Foreseeing from small pieces where a 2-RDM bound needs help: one Ge=C bond and two Ge–H σ bonds of germene

Germene (CH₄Ge, SMILES C=[GeH2]). Bond lengths in Å: C–Ge 1.80; Ge–H5, Ge–H6 1.50. We keep 8 electrons in 8 localized RHF/def2-SVP orbitals, and freeze the other 34. Filled in the mean field: 1 = σ(C–Ge), 2 = σ(Ge–H5), 3 = σ(Ge–H6), 4 = π(C–Ge). Empty: 5 = π*(C–Ge), 6 = σ*(Ge–H5), 7 = σ*(Ge–H6), 8 = σ*(C–Ge).

H = Σ h_pq E_pq + ½ Σ (pq|rs)(E_pq E_rs − δ_qr E_ps), where E_pq = a_p†a_q + b_p†b_q, and a and b annihilate up and down electrons. Our bounds are for this finite model, defined by these rounded integrals, with h_pq = h_qp, (pq|rs) = (qp|rs) = (rs|pq) and all others zero. Repulsion integrals under 15 were replaced by their mean field. All energies are in millihartree.
h11 = −3096, h22 = −2678, h33 = −2678, h44 = −2397, h55 = −2270, h66 = −2090, h77 = −2090, h88 = −2235, h12 = −73, h13 = −73, h15 = 42, h16 = −53, h17 = −53, h18 = −23, h23 = −80, h24 = 17, h26 = −150, h27 = −79, h28 = 114, h34 = 17, h36 = −79, h37 = −150, h38 = 114, h45 = 9, h48 = −22, h56 = −25, h57 = −25, h58 = −28, h67 = −28, h68 = 70, h78 = 70
(11|11) = 602, (11|22) = 263, (11|33) = 263, (11|44) = 411, (11|55) = 387, (11|66) = 291, (11|77) = 291, (11|88) = 490, (22|22) = 571, (22|33) = 268, (22|44) = 238, (22|55) = 267, (22|66) = 488, (22|77) = 290, (22|88) = 280, (33|33) = 571, (33|44) = 238, (33|55) = 267, (33|66) = 290, (33|77) = 488, (33|88) = 280, (44|44) = 369, (44|55) = 356, (44|66) = 255, (44|77) = 255, (44|88) = 366, (55|55) = 367, (55|66) = 277, (55|77) = 277, (55|88) = 367, (66|66) = 461, (66|77) = 302, (66|88) = 296, (77|77) = 461, (77|88) = 296, (88|88) = 444
(14|14) = 55, (15|15) = 20, (16|16) = 15, (17|17) = 15, (18|18) = 104, (25|25) = 16, (26|26) = 113, (27|27) = 18, (28|28) = 16, (35|35) = 16, (36|36) = 18, (37|37) = 113, (38|38) = 16, (45|45) = 111, (48|48) = 21, (56|56) = 15, (57|57) = 15, (58|58) = 29, (67|67) = 20, (68|68) = 20, (78|78) = 20
(11|15) = −17, (11|16) = −19, (11|17) = −19, (11|18) = 82, (11|26) = 43, (11|28) = −37, (11|37) = 43, (11|38) = −37, (11|45) = 70, (11|48) = 19, (11|58) = −16, (11|67) = −29, (11|68) = −21, (11|78) = −21, (22|16) = 36, (22|18) = −37, (22|26) = −81, (22|36) = 39, (22|37) = 41, (22|45) = −52, (22|58) = 15, (22|67) = 24, (22|68) = −21, (22|78) = 29, (33|17) = 36, (33|18) = −37, (33|26) = 41, (33|27) = 39, (33|37) = −81, (33|45) = −52, (33|58) = 15, (33|67) = 24, (33|68) = 29, (33|78) = −21, (44|18) = 45, (44|26) = 32, (44|28) = −21, (44|37) = 32, (44|38) = −21, (44|45) = 60, (44|67) = −16, (55|18) = 41, (55|26) = 34, (55|28) = −15, (55|37) = 34, (55|38) = −15, (55|45) = 45, (66|16) = 24, (66|18) = −34, (66|26) = −70, (66|36) = 27, (66|37) = 38, (66|45) = −45, (66|67) = 16, (66|78) = 15, (77|17) = 24, (77|18) = −34, (77|26) = 38, (77|27) = 27, (77|37) = −70, (77|45) = −45, (77|67) = 16, (77|68) = 15, (88|18) = 67, (88|26) = 38, (88|28) = −24, (88|37) = 38, (88|38) = −24, (88|45) = 51, (88|67) = −16
(14|18) = 16, (14|45) = 25, (14|58) = 29, (15|48) = 16, (18|45) = 77, (18|58) = −15

We want to raise a lower bound on the energy E of the lowest singlet. In a large molecule, trying every condition would be too slow. Can small pieces of it, as in the method of increments, tell us which to add? The variational 2-RDM (two-electron reduced density matrix) lower bound, or bootstrap, is a semidefinite program. Its unknowns are the one- and two-body moments (expectation values), and it minimizes ⟨H⟩ under conditions that the true state meets. The moments that it finds, the minimizer, need not be those of any state. They can be taken real, and averaged over spin rotations. We start with the sum rules ⟨N⟩ = 8, ⟨E_pq N⟩ = 8⟨E_pq⟩ and ⟨S²⟩ = 0, and with ⟨O†O⟩ ≥ 0 for every O that removes two electrons (the P condition), adds two (Q) or moves one (G). At each step we try several further conditions, and keep the cheapest that gains at least half as much as the best.

For orbital 1, say, α1 = a1†a1, β1 = b1†b1, α1′ = 1 − α1, n1 = E11, m1 = 2 − n1, S1 is its spin, and s1 and d1 project on single and double occupation. A configuration lists the number of electrons in each orbital. The upper bound comes from a truncated configuration-interaction (CI) trial state, here multireference CISD (up to two electrons moved from 22220000 or 22202000), at −13039.543. Its main configurations, with their weights rounded down, are 22220000 91.4%, 22202000 5.3%, 12211001 0.91%, 20220200 0.71%, 22020020 0.71%, 02220002 0.35%. We build several such states with the help of full CI, which is affordable here, and pick one with a small error. Full CI also guides the search, by showing how much is left to gain. Numbers are computed in floating point unless they are called proved. Proved bounds are rounded outwards. Unproved energies and gains can be off by 1 in their last digit, as we round them so that they add up. Working uses the printed numbers, an expectation value given without working uses the unrounded moments, and a 0 may be a small number rounded.

We group each empty orbital with the filled one with which it has the largest exchange integral (pq|pq), which gives {1,8}, {2,6}, {3,7} and {4,5}. A piece is a few of these groups, with the other orbitals frozen at their mean-field occupations. P, Q and G are exact for two electrons or two holes, so the error starts with pairs of groups. We compare them with the lowest singlet of each such piece that has two to four empty orbitals.
piece | filled orbitals | largest integral that excites both | gap
{1,2,6,8} | σ(C–Ge) and σ(Ge–H5) | none | 0.206
{1,3,7,8} | σ(C–Ge) and σ(Ge–H6) | none | 0.206
{1,4,5,8} | σ(C–Ge) and π(C–Ge) | (18|45) = 77 | 1.374
{2,3,6,7} | σ(Ge–H5) and σ(Ge–H6) | none | 0.265
{2,4,5,6} | σ(Ge–H5) and π(C–Ge) | none | 0.251
{3,4,5,7} | σ(Ge–H6) and π(C–Ge) | none | 0.251
If these errors simply added, the whole bound's would be 2.553.

Step 1. P, Q and G give −13046.311, which leaves a gap of 6.768. We show a few of the moments, rounded, in units of 10⁻⁴. We mostly pick ones that differ a lot from the trial state's, or that a test below depends on.
moment | meaning | trial state | minimizer
d8 | σ*(C–Ge) doubly occupied | 46 | 73
m2m4 | holes in σ(Ge–H5) times holes in π(C–Ge) | 20 | 245
m3m4 | holes in σ(Ge–H6) times holes in π(C–Ge) | 20 | 245
S4·S8 | spin correlation of π(C–Ge) and σ*(C–Ge) | 22 | 36
S5·S8 | spin correlation of π*(C–Ge) and σ*(C–Ge) | −45 | −61
E62² | a pair from σ(Ge–H5) to σ*(Ge–H5) | −1716 | −1957
E81E54 | electrons from σ(C–Ge) to σ*(C–Ge) and from π(C–Ge) to π*(C–Ge) | −1641 | −1822
Against the trial state, the minimizer changes the terms of H that move no electrons by +13.54. Among the others, it saves most on moving two electrons from σ(C–Ge) and π(C–Ge) to π*(C–Ge) and σ*(C–Ge) (−2.98), then a pair from σ(Ge–H5) to σ*(Ge–H5) (−2.72), then a pair from σ(Ge–H6) to σ*(Ge–H6) (−2.72).
With K = n5 + n6 + n7 + n8 electrons excited, ⟨K(K − 1)⟩/⟨K⟩ would be 1 for double excitations alone. It is 1.06 in the trial state and 2.04 in the minimizer, whose excitations come in larger bunches.

To find the numbered tests, we scan thousands of simple inequalities at the minimizer, and pick a few that it breaks, favouring short ones with a large estimated gain.

(1) The spin of σ*(C–Ge) can't pair fully with σ(C–Ge) and π*(C–Ge) at once. They have spin j ≤ 1, and its product with a spin ½ is at least −(j + 1)/2. So S8·(S1 + S5) ≥ −s8.
⟨s8 + S1·S8 + S5·S8⟩ = 93 + (−52) + (−61) = −20, which is impossible. The trial state gives 4.3.

(2) The spin of π(C–Ge) can couple to σ*(C–Ge) only while that holds one electron, and S4·S8 is −¾ in a singlet and ¼ in a triplet. So S4·S8 ≤ ¼ s8.
⟨¼ s8 − S4·S8⟩ = ¼(93) − 36 = −12.75, which is impossible. The trial state gives 2.4.

Erdahl's T2 condition is ⟨O†O + OO†⟩ ≥ 0 for any sum O of products of a creator followed by two annihilators. The three-body terms cancel. Braces limit O to some orbitals. Doublet or quartet limits O to that spin. We can ask that a few orbitals have a positive reduced density matrix, with only the electron numbers and spins that the other orbitals can complete. Its higher moments are new unknowns, shared with any other condition on those orbitals.
A condition's cost is its number of Lagrange multipliers: one for an equation or inequality, and r(r + 1)/2 for each spin block with r rows, which makes 6304 for P, Q and G. Its gain is the rise in the bound when we add it and solve again. Its gain in its piece is defined in the same way, for the piece made of its own orbitals, with the conditions kept so far that lie there.
condition | cost | gain in its piece | gain
quartet T2 on {1,3,7,8} | 300 | 0.205 | 0.122
quartet T2 on {2,4,5,6} | 300 | 0.246 | 0.071
density matrix of {1,2,6,8} | 945 | 0.206 | 0.524
density matrix of {1,4,5,8} | 945 | 1.374 | 1.499
density matrix of {2,3,6,7} | 945 | 0.265 | 0.600
density matrix of {3,4,5,7} | 945 | 0.251 | 0.276
We keep the density matrix of {1,4,5,8}, and the gap falls to 5.269.

Step 2.
moment | meaning | trial state | minimizer
m2m4 | holes in σ(Ge–H5) times holes in π(C–Ge) | 20 | 239
m3m4 | holes in σ(Ge–H6) times holes in π(C–Ge) | 20 | 239
E62² | a pair from σ(Ge–H5) to σ*(Ge–H5) | −1716 | −1945
E76m4 | an electron from σ*(Ge–H5) to σ*(Ge–H6), times holes in π(C–Ge) | 4 | −141
E76n5 | an electron from σ*(Ge–H5) to σ*(Ge–H6), times electrons in π*(C–Ge) | 3 | −140
⟨K(K − 1)⟩/⟨K⟩ is 1.99, against 1.06 in the trial state.

T1 is like T2, but for products of three annihilators. The negative eigenvalues of the whole T1 matrix, over spin orbitals, add up to −3059 in those units, with most weight on products of the orbitals 246 (5%), 347 (5%), 146 (5%) and 147 (5%). Those of T2 add up to −13534, led by 5†46 (2%), 5†47 (2%), 8†46 (2%) and 8†47 (2%).

(3) This tests the amplitude for moving an electron from σ*(Ge–H5) to σ*(Ge–H6) with the T1 operators u = a1a4b6 and v = a1a4b7, writing (u,v) for ⟨u†v + vu†⟩.
(u,u) = ⟨α1α4β6 + α1′α4′β6′⟩ = ⟨β6 + α1′α4′ − α1′β6 − α4′β6⟩ = 106 + 23 − 38 − 59 = 32
(v,v) = ⟨α1α4β7 + α1′α4′β7′⟩ = ⟨β7 + α1′α4′ − α1′β7 − α4′β7⟩ = 106 + 23 − 38 − 59 = 32
(u,v) = ⟨b7†b6 − b7†b6α1′ − b7†b6α4′⟩ = 11 − (−10) − (−36) = 57
For O = u − v, (O,O) = 32 + 32 − 2(57) = −50, which is impossible. The trial state gives 160.

(4) This tests the amplitude for moving an electron from σ*(Ge–H5) to σ*(Ge–H6) with the T2 operators u = b6†a5a6, v = b7†a5a7 and w = b6†a5a7.
(u,u) = ⟨α5α6β6′ + α5′α6′β6⟩ = ⟨β6 + α5α6 − α5β6 − α6β6⟩ = 106 + 55 − 57 − 102 = 2
(v,v) = ⟨α5α7β7′ + α5′α7′β7⟩ = ⟨β7 + α5α7 − α5β7 − α7β7⟩ = 106 + 55 − 57 − 102 = 2
(w,w) = ⟨α5β6′α7 + α5′β6α7′⟩ = ⟨β6 − α5β6 + α5α7 − β6α7⟩ = 106 − 57 + 55 − 39 = 65
(u,v) = ⟨−a6†b7†b6a7⟩ = 0
(u,w) = ⟨a7†a6α5 − a7†a6β6⟩ = −37 − 3 = −40
(v,w) = ⟨b7†b6 − b7†b6α5 − b7†b6α7⟩ = 11 − (−34) − 3 = 42
For O = 3u − 3v + 2w, (O,O) = 9(2) + 9(2) + 4(65) − 18(0) + 12(−40) − 12(42) = −688, which is impossible. The trial state gives 252.

condition | cost | gain in its piece | gain
T1 on {3,4,5,7} | 220 | 0.246 | 0.066
quartet T2 on {1,2,6,8} | 300 | 0.205 | 0.068
quartet T2 on {2,4,5,6} | 300 | 0.246 | 0.019
density matrix of {1,3,7,8} | 945 | 0.206 | 0.442
density matrix of {2,3,6,7} | 945 | 0.265 | 0.527
T1 on {2,3,4,5,6,7} | 2695 | 1.254 | 0.879
We keep the density matrix of {2,3,6,7}, and the gap falls to 4.742.

Step 3.
moment | meaning | trial state | minimizer
d6 | σ*(Ge–H5) doubly occupied | 79 | 100
m2m4 | holes in σ(Ge–H5) times holes in π(C–Ge) | 20 | 240
m3m4 | holes in σ(Ge–H6) times holes in π(C–Ge) | 20 | 240
E62² | a pair from σ(Ge–H5) to σ*(Ge–H5) | −1716 | −1927
E76n5 | an electron from σ*(Ge–H5) to σ*(Ge–H6), times electrons in π*(C–Ge) | 3 | −153
⟨K(K − 1)⟩/⟨K⟩ is 1.86, against 1.06 in the trial state.

(5) This tests the amplitude for moving an electron from σ*(Ge–H5) to σ*(Ge–H6) with the T2 operators u = b6†a5a6, v = b7†a5a7 and w = b7†a5a6.
(u,u) = ⟨α5α6β6′ + α5′α6′β6⟩ = ⟨β6 + α5α6 − α5β6 − α6β6⟩ = 104 + 55 − 57 − 100 = 2
(v,v) = ⟨α5α7β7′ + α5′α7′β7⟩ = ⟨β7 + α5α7 − α5β7 − α7β7⟩ = 104 + 55 − 57 − 100 = 2
(w,w) = ⟨α5α6β7′ + α5′α6′β7⟩ = ⟨β7 + α5α6 − α5β7 − α6β7⟩ = 104 + 55 − 57 − 4 = 98
(u,v) = ⟨−a6†b7†b6a7⟩ = −1
(u,w) = ⟨b7†b6 − b7†b6α5 − b7†b6α6⟩ = 7 − (−38) − 3 = 42
(v,w) = ⟨a7†a6α5 − a7†a6β7⟩ = −39 − 3 = −42
For O = 2u − 2v − w, (O,O) = 4(2) + 4(2) + 98 − 8(−1) − 4(42) + 4(−42) = −214, which is impossible. The trial state gives 60.

T2′ extends T2 by letting each of its two squares add its own single annihilators, on any of the same orbitals, to O.
From here on, if no candidate gains much, we also try T2′ on one or two pieces of three groups, which we pick by an estimate on the whole molecule.
condition | cost | gain in its piece | gain
T1 on {1,4,5,8} | 220 | 0.000 | 0.000
T1 on {3,4,5,7} | 220 | 0.246 | 0.032
quartet T2 on {1,2,6,8} | 300 | 0.205 | 0.092
quartet T2 on {1,3,7,8} | 300 | 0.205 | 0.092
T1 on {1,3,4,5,7,8} | 2695 | 1.149 | 0.446
T1 on {2,3,4,5,6,7} | 2695 | 0.796 | 0.489
T2′ on {2,4,5,6} | 2928 | 0.251 | 0.079
quartet T2 on {1,2,3,6,7,8} | 4095 | 0.959 | 0.594
We keep T1 on {2,3,4,5,6,7}, and the gap falls to 4.253.

Step 4. The unit is now 10⁻⁵.
moment | meaning | trial state | minimizer
d6 | σ*(Ge–H5) doubly occupied | 786 | 967
n6n8 | electrons in σ*(Ge–H5) times electrons in σ*(C–Ge) | 10 | 1612
n7n8 | electrons in σ*(Ge–H6) times electrons in σ*(C–Ge) | 10 | 1612
E62² | a pair from σ(Ge–H5) to σ*(Ge–H5) | −17161 | −18965
E76m1 | an electron from σ*(Ge–H5) to σ*(Ge–H6), times holes in σ(C–Ge) | 10 | −822
Against the trial state, the minimizer changes the terms of H that move no electrons by +9.66. Among the others, it saves most on moving a pair from σ(Ge–H5) to σ*(Ge–H5) (−2.04), then a pair from σ(Ge–H6) to σ*(Ge–H6) (−2.04), then two electrons from σ(C–Ge) and π(C–Ge) to π*(C–Ge) and σ*(C–Ge) (−1.83).
⟨K(K − 1)⟩/⟨K⟩ is 1.67, against 1.06 in the trial state.

The negative eigenvalues of T1 add up to −14714, led by 158 (6%), 126 (4%), 137 (4%) and 268 (3%). Those of T2 add up to −74698, led by 8†58 (2%), 8†16 (1%), 8†17 (1%) and 5†45 (1%).

(6) This tests the amplitude for moving an electron from σ*(Ge–H5) to σ*(Ge–H6) with the T2 operators u = b6†b1a6, v = b7†b1a7 and w = b7†b1a6.
(u,u) = ⟨β1α6β6′ + β1′α6′β6⟩ = ⟨α6 − β1′α6 + β1′β6 − α6β6⟩ = 1005 − 373 + 363 − 967 = 28
(v,v) = ⟨β1α7β7′ + β1′α7′β7⟩ = ⟨α7 − β1′α7 + β1′β7 − α7β7⟩ = 1005 − 373 + 363 − 967 = 28
(w,w) = ⟨β1α6β7′ + β1′α6′β7⟩ = ⟨α6 − β1′α6 + β1′β7 − α6β7⟩ = 1005 − 373 + 363 − 39 = 956
(u,v) = ⟨−a6†b7†b6a7⟩ = −5
(u,w) = ⟨b7†b6β1′ − b7†b6α6⟩ = −186 − 39 = −225
(v,w) = ⟨a7†a6 − a7†a6β1′ − a7†a6β7⟩ = 86 − (−226) − 39 = 273
For O = 2u − 2v + w, (O,O) = 4(28) + 4(28) + 956 − 8(−5) + 4(−225) − 4(273) = −772, which is impossible. The trial state gives 650.

condition | cost | gain in its piece | gain
T1 on {1,3,7,8} | 220 | 0.205 | 0.086
T1 on {2,3,6,7} | 220 | 0.000 | 0.000
T1 on {2,4,5,6} | 220 | 0.246 | 0.000
quartet T2 on {3,4,5,7} | 300 | 0.246 | 0.000
density matrix of {1,2,6,8} | 945 | 0.206 | 0.496
quartet T2 on {1,2,3,6,7,8} | 4095 | 0.959 | 0.642
quartet T2 on {1,3,4,5,7,8} | 4095 | 0.980 | 0.390
T2′ on {1,2,3,6,7,8} | 30201 | 1.081 | 1.398
We keep T2′ on {1,2,3,6,7,8}, and the gap falls to 2.855.

Step 5.
moment | meaning | trial state | minimizer
d6 | σ*(Ge–H5) doubly occupied | 786 | 902
m2m4 | holes in σ(Ge–H5) times holes in π(C–Ge) | 204 | 1241
m3m4 | holes in σ(Ge–H6) times holes in π(C–Ge) | 204 | 1241
E76n5 | an electron from σ*(Ge–H5) to σ*(Ge–H6), times electrons in π*(C–Ge) | 28 | −425
E81E54 | electrons from σ(C–Ge) to σ*(C–Ge) and from π(C–Ge) to π*(C–Ge) | −16414 | −17554
⟨K(K − 1)⟩/⟨K⟩ is 1.38, against 1.06 in the trial state.

(7) This tests the amplitude for moving an electron from σ*(Ge–H5) to σ*(Ge–H6) with the T2 operators u = b6†a5a6, v = b7†a5a7 and w = b7†a5a6.
(u,u) = ⟨α5α6β6′ + α5′α6′β6⟩ = ⟨β6 + α5α6 − α5β6 − α6β6⟩ = 945 + 293 − 315 − 902 = 21
(v,v) = ⟨α5α7β7′ + α5′α7′β7⟩ = ⟨β7 + α5α7 − α5β7 − α7β7⟩ = 945 + 293 − 315 − 902 = 21
(w,w) = ⟨α5α6β7′ + α5′α6′β7⟩ = ⟨β7 + α5α6 − α5β7 − α6β7⟩ = 945 + 293 − 315 − 23 = 900
(u,v) = ⟨−a6†b7†b6a7⟩ = −2
(u,w) = ⟨b7†b6 − b7†b6α5 − b7†b6α6⟩ = 100 − (−112) − 41 = 171
(v,w) = ⟨a7†a6α5 − a7†a6β7⟩ = −100 − 41 = −141
For O = 4u − 3v − w, (O,O) = 16(21) + 9(21) + 900 − 24(−2) − 8(171) + 6(−141) = −741, which is impossible. The trial state gives 607.

condition | cost | gain in its piece | gain
T1 on {1,3,7,8} | 220 | 0.205 | 0.000
quartet T2 on {2,4,5,6} | 300 | 0.246 | 0.000
density matrix of {1,2,6,8} | 945 | 0.206 | 0.069
density matrix of {3,4,5,7} | 945 | 0.251 | 0.082
T1 on {1,2,4,5,6,8} | 2695 | 1.149 | 0.098
T2′ on {1,4,5,8} | 2928 | 0.000 | 0.000
T2′ on {2,3,6,7} | 2928 | 0.000 | 0.000
quartet T2 on {1,2,3,6,7,8} | 4095 | 0.000 | 0.000
quartet T2 on {1,3,4,5,7,8} | 4095 | 0.980 | 0.116
T2′ on {1,2,4,5,6,8} | 30201 | 1.662 | 0.388
T2′ on {1,3,4,5,7,8} | 30201 | 1.662 | 0.388
The last addition has cut the gain of T1 on {1,3,7,8} from 0.086 to 0.000. We keep T2′ on {1,2,4,5,6,8}, and the gap falls to 2.467.

At four of the five steps, a condition with the largest gain in its piece also gained most in the whole. These five additions cost 64987. Leaving out each addition in turn would lose 0.021, 0.000, 0.398, 0.896 and 0.388. So the density matrix of {2,3,6,7} could now be dropped. For comparison, P, Q and G would leave 2.491 with all of T1 at a cost of 15792, or 0.977 with all of T2′ at a cost of 164856.

For the conditions that we kept, the Lagrange multipliers write H as a constant plus terms with nonnegative expectation values (a sum-of-squares certificate, too long to print). Rounding them and the trial state, checking in exact arithmetic and rounding the result outwards proves −13042.010 ≤ E ≤ −13039.543.
Evaluating the certificate in the trial state shows where the remaining gap is, rounded so as to add up: 0.241 in P, 0.325 in Q, 0.610 in G, 0.089 in the density matrix of {1,4,5,8}, 0.256 in T1 on {2,3,4,5,6,7}, 0.532 in T2′ on {1,2,3,6,7,8} and 0.414 in T2′ on {1,2,4,5,6,8}. The other condition has under 0.001. Full CI gives −13040.409, so 0.866 of the gap is the trial state's own error.